Ising chain, with J₁, J₃, K, L and h

An infinite chain has spins σ = ±1. The energy is the sum over i of w = J₁σᵢ₋₁σᵢ + J₃σᵢ₋₃σᵢ + Kσᵢ₋₂σᵢ₋₁σᵢ + Lσᵢ₋₃σᵢ₋₁σᵢ − hσᵢ. Bound the least energy per site, E₀, over all sequences, for (J₁, J₃, K, L, h) = (−1, 2, 1, −2, 1) and (2, 1, −1, 2, 4).

A sequence is a walk v → v′ on 8 states, the last three symbols, and w(x) is the cost of appending x. For any function u, u(v′) − u(v) telescopes, so E₀ ≥ min [w + u(v′) − u(v)] over all steps. Any cycle's mean cost is an upper bound, and the best u reaches the minimum mean cycle.

For (−1, 2, 1, −2, 1), no step is cheaper than appending − to +−−, so E₀ ≥ −1 − 2 − 1 − 2 + 1 = −5. Howard's policy iteration chooses one step p from each state, at first the cheapest. It keeps the best cycle, reroutes the states that miss it, and solves u(v) = w − (cycle mean) + u(v′) along p. The next round takes the steps of least w + u(v′). The table gives each round's p, after rerouting, and its u.

v | w(+) | w(−) | p₁ | u₁ | p₂ | u₂
+++ | −1 | 1 | + | 0 | − | 18/5
++− | 3 | −3 | − | −10 | − | 0
+−+ | −3 | 3 | + | −2 | + | 16/5
+−− | 5 | −5 | − | −8 | − | 2/5
−++ | −1 | 1 | + | 0 | − | 18/5
−+− | −5 | 5 | + | −6 | + | 4/5
−−+ | −3 | 3 | + | −2 | + | 16/5
−−− | −3 | 3 | + | −4 | + | 14/5

Gaps are relative to the full range of the energy per site, from the minimum to the maximum mean cycle, 104/15.
Round 1: repeating (+) gives E₀ ≤ −1. A worst step, +++ → ++−, gives E₀ ≥ 1 − 10 = −9, a gap of 115%.
Round 2: repeating (−−++−) gives E₀ ≤ −13/5. Take u = u₂. Then no excess Δ = w + u(v′) − u(v) + 13/5 is negative:

v | u | Δ(+) | Δ(−)
+++ | 18/5 | 8/5 | 0
++− | 0 | 44/5 | 0
+−+ | 16/5 | 0 | 16/5
+−− | 2/5 | 52/5 | 0
−++ | 18/5 | 8/5 | 0
−+− | 4/5 | 0 | 36/5
−−+ | 16/5 | 0 | 16/5
−−− | 14/5 | 0 | 28/5

Δ vanishes along −−− → −−+ → −++ → ++− → +−− → −−−, which repeats (++−−−), so E₀ = (J₁ − 3J₃ − K + 3L + h)/5 = −13/5. No other cycle ties. A cheapest fault, …(++−−−) +++−−− (++−−−)…, pays 8/5 on −++ → +++. Now vary L alone. As E₀ is concave, certificates at the crossings and limits (not shown) prove the whole table.

a ground state | E₀ | range
(++−−−+−) | (7L − 1)/7 | L ≤ −22/7
(++−−−) | (3L − 7)/5 | −22/7 ≤ L ≤ −14/9
(+++−−−) | −7/3 | −14/9 ≤ L ≤ 14/9
(+++−−) | (−7 − 3L)/5 | 14/9 ≤ L ≤ 22/7
(+++−+−−) | (−1 − 7L)/7 | L ≥ 22/7

For (2, 1, −1, 2, 4), no step is cheaper than appending + to +−−, so E₀ ≥ −2 + 1 − 1 − 2 − 4 = −8.

v | w(+) | w(−) | p₁ | u₁ | p₂ | u₂
+++ | 0 | 0 | − | 0 | − | 0
++− | −6 | 6 | + | −3 | + | −22/7
+−+ | 2 | −2 | − | 0 | − | −2/7
+−− | −8 | 8 | + | −9 | + | −60/7
−++ | −6 | 6 | + | −3 | + | −20/7
−+− | −4 | 4 | + | −1 | − | −10/7
−−+ | −4 | 4 | + | −4 | + | −26/7
−−− | −6 | 6 | + | −7 | + | −46/7

Gaps are relative to the full range, 64/7.
Round 1: repeating (−+) gives E₀ ≤ −3. The worst step, −+− → +−−, gives E₀ ≥ 4 − 9 + 1 = −4, a gap of 11%.
Round 2: repeating (−+−−+++) gives E₀ ≤ −22/7. Take u = u₂. Then no excess Δ = w + u(v′) − u(v) + 22/7 is negative:

v | u | Δ(+) | Δ(−)
+++ | 0 | 22/7 | 0
++− | −22/7 | 0 | 26/7
+−+ | −2/7 | 18/7 | 0
+−− | −60/7 | 0 | 92/7
−++ | −20/7 | 0 | 62/7
−+− | −10/7 | 2/7 | 0
−−+ | −26/7 | 0 | 66/7
−−− | −46/7 | 0 | 64/7

Δ vanishes along +−− → −−+ → −++ → +++ → ++− → +−+ → −+− → +−−, which repeats (+++−+−−), so E₀ = (K − J₁ − J₃ − 7L − h)/7 = −22/7. No other cycle ties. A cheapest fault, …(+++−+−−) +++−+−+−− (+++−+−−)…, pays 2/7 on −+− → +−+. Now vary h ≥ 0 alone.

a ground state | E₀ | range
(+−) | −3 | 0 ≤ h ≤ 3
(+++−+−−) | (−18 − h)/7 | 3 ≤ h ≤ 29/5
(+++−) | (−1 − h)/2 | 29/5 ≤ h ≤ 9
(+) | 4 − h | h ≥ 9